Ground-state bootstrap of a triangle of quartic oscillators with a tail

On the whole of ℝ⁴, with ħ = 1, H = ½(p_x² + p_y² + p_z² + p_w²) + V and
  V = 0.5(x² + y² + z² + w²) + 0.1(x⁴ + y⁴ + z⁴ + w⁴) + 0.5[(x − y)² + (x − z)² + (y − z)² + (z − w)²] − x².
Bound the ground energy E₀ on both sides.

Bounds, including derived ones, are rounded outwards (lower ones down, upper ones up). Widths and growth factors come from the printed numbers, and keep two significant digits.

Expanded, V = 0.1x⁴ + 0.1y⁴ + 0.1z⁴ + 0.1w⁴ + 0.5x² − xy − xz + 1.5y² − yz + 2z² − zw + w². The ground state is invariant under (x, y, z, w) → (−x, −y, −z, −w). The partial derivatives of V are
  V_x = 0.4x³ + x − y − z
  V_y = 0.4y³ − x + 3y − z
  V_z = 0.4z³ − x − y + 4z − w
  V_w = 0.4w³ − z + 2w
Stationarity, ⟨[H, O]⟩ = 0, gives
  O = xp_x: ⟨p_x²⟩ = 0.4⟨x⁴⟩ + ⟨x²⟩ − ⟨xy⟩ − ⟨xz⟩
  O = yp_y: ⟨p_y²⟩ = 0.4⟨y⁴⟩ − ⟨xy⟩ + 3⟨y²⟩ − ⟨yz⟩
  O = zp_z: ⟨p_z²⟩ = 0.4⟨z⁴⟩ − ⟨xz⟩ − ⟨yz⟩ + 4⟨z²⟩ − ⟨zw⟩
  O = wp_w: ⟨p_w²⟩ = 0.4⟨w⁴⟩ − ⟨zw⟩ + 2⟨w²⟩
  O = xp_y − yp_x: −0.4⟨x³y⟩ + 0.4⟨xy³⟩ − ⟨x²⟩ + 2⟨xy⟩ − ⟨xz⟩ + ⟨y²⟩ + ⟨yz⟩ = 0
  O = xp_z − zp_x: −0.4⟨x³z⟩ + 0.4⟨xz³⟩ − ⟨x²⟩ − ⟨xy⟩ + 3⟨xz⟩ − ⟨xw⟩ + ⟨yz⟩ + ⟨z²⟩ = 0
So E₀ = ⟨ε⟩, with ε = 0.3x⁴ + 0.3y⁴ + 0.3z⁴ + 0.3w⁴ + x² − 2xy − 2xz + 3y² − 2yz + 4z² − 2zw + 2w².

Every state has ⟨O†O⟩ ≥ 0, and the ground state also has ⟨O†[H, O]⟩ ≥ 0, as O cannot lower its energy. For O = ∂_x + W, with a polynomial W, these are ⟨P⟩ ≥ 0 and ⟨N⟩ ≥ 0, where
  P = xV_x + W² − W_x, N = ½V_xx − 2WV_x + 0.5|∇W|², and likewise in the other variables.

From above:
  O = ∂_x + 1.55x − 0.03y − 0.063z + 0.06w: N₁ = −1.24x⁴ + 0.024x³y + 0.0504x³z − 0.048x³w − 2.5x² + 3.16xy + 3.226xz − 0.12xw − 0.06y² − 0.186yz + 0.12yw − 0.126z² + 0.12zw + 1.7054845
  O = ∂_y − 0.03x + 1.9y − 0.112z + 0.04w: N₂ = 0.024xy³ − 1.52y⁴ + 0.0896y³z − 0.032y³w − 0.06x² + 3.98xy − 0.284xz + 0.08xw − 10.8y² + 4.472yz − 0.24yw − 0.224z² + 0.08zw + 3.312522
  O = ∂_z − 0.063x − 0.112y + 2.13z − 0.088w: N₃ = 0.0504xz³ + 0.0896yz³ − 1.704z⁴ + 0.0704z³w − 0.126x² − 0.35xy + 4.764xz − 0.302xw − 0.224y² + 5.156yz − 0.4yw − 16.44z² + 4.964zw − 0.176w² + 4.2805785
  O = ∂_w + 0.06x + 0.04y − 0.088z + 1.59w: N₄ = −0.048xw³ − 0.032yw³ + 0.0704zw³ − 1.272w⁴ + 0.12xz − 0.24xw + 0.08yz − 0.16yw − 0.176z² + 3.532zw − 5.76w² + 2.270522
  −ε − 0.31N₁ − 0.28N₂ − 0.25N₃ − 0.34N₄ = 0.0844x⁴ − 0.00744x³y − 0.015624x³z + 0.01488x³w − 0.00672xy³ − 0.0126xz³ + 0.01632xw³ + 0.1256y⁴ − 0.025088y³z + 0.00896y³w − 0.0224yz³ + 0.01088yw³ + 0.126z⁴ − 0.0176z³w − 0.023936zw³ + 0.13248w⁴ − 0.1767x² − 0.0065xy − 0.15234xz + 0.1719xw + 0.0986y² − 0.5107yz + 0.1844yw + 0.27162z² − 0.50148zw + 0.0024w² − 3.29832846
This is −3.63 plus a sum of squares, whose exact Gram blocks have sizes 11 and 3.
Hence E₀ ≤ 3.63.

Give weight 1 to x, y, z and w and weight 2 to each momentum. Both conditions, for all O up to a total weight, and stationarity, for products of two such O, form a semidefinite program in the moments. Its least and greatest ⟨H⟩ bound E₀, and its duals are checked exactly. The width between the bounds is relative to the zero-point energy, E₀ − min V ≈ 3.06.

constraints | free moments | lower | upper | width | seconds
⟨V⟩ with position moments only | 45 | −0.0001 | none | — | 0.04
weight 2, without ⟨O†[H, O]⟩ ≥ 0 | 39 | 2.92 | none | — | 0.05
weight 2 (19 operators) | 39 | 2.92 | 3.27 | 0.11 | 0.1
weight 3 (55 operators) | 143 | 3.06013 | 3.0676 | 0.0024 | 2

Trial states give E₀ ≤ 3.21 (Hartree product) and E₀ ≤ 3.06060 (15 oscillator states a variable). The bootstrap's upper bound passes the first at weight 3.

With constraints left out at weight 3, each bound's distance from the opposite end of the best interval, [3.06013, 3.06060], grows by the factor in brackets:

restriction | lower | upper
momenta appear in no product | 3.0589 (×3.6) | 3.19 (×17)
no O above weight 2 mixes three variables | 3.06012 (×1.0) | 3.0676 (×1.0)
⟨O†O⟩ only without momenta | 2.07 (×2100) | 3.20 (×19)
⟨O†[H, O]⟩ ≥ 0 only to weight 2, stationarity kept | 2.92 (×300) | 3.27 (×28)
no O of weight 3 acts on y | 3.038 (×48) | 3.086 (×3.5)

The same constraints bound other means. The further columns are uncertified.

mean of | certified at weight 3 | a loose optimum at weight 2, without ⟨O†[H, O]⟩ ≥ 0 | Hartree product state
x² | [0.510, 0.528] | 0.69 | 0.41
y² | [0.3222, 0.3257] | 0.37 | 0.27
z² | [0.2887, 0.2915] | 0.33 | 0.24
w² | [0.3410, 0.3426] | 0.37 | 0.32
xy | [0.1288, 0.1363] | 0.21 | 0 within 10⁻⁴
zw | [0.0596, 0.0612] | 0.081 | 0 within 10⁻⁴
yw | [0.0242, 0.0261] | 0.043 | 0 within 10⁻⁴
x⁴ | [0.756, 0.786] | 0.48 | 0.49
p_x² | [0.5736, 0.5811] | 0.48 | 0.61

The covariance of x and y is in [0.1288, 0.1363], so they are correlated. The variance of x is at least 0.51, so the dipole sum rule makes its polarizability at least 4 × 0.51² ≥ 1.040. The harmonic approximation min V + ½Σω, with min V ≈ 0 and ω ≈ 0.27, 1.31, 1.81, 2.22, gives 2.805, which is provably too low.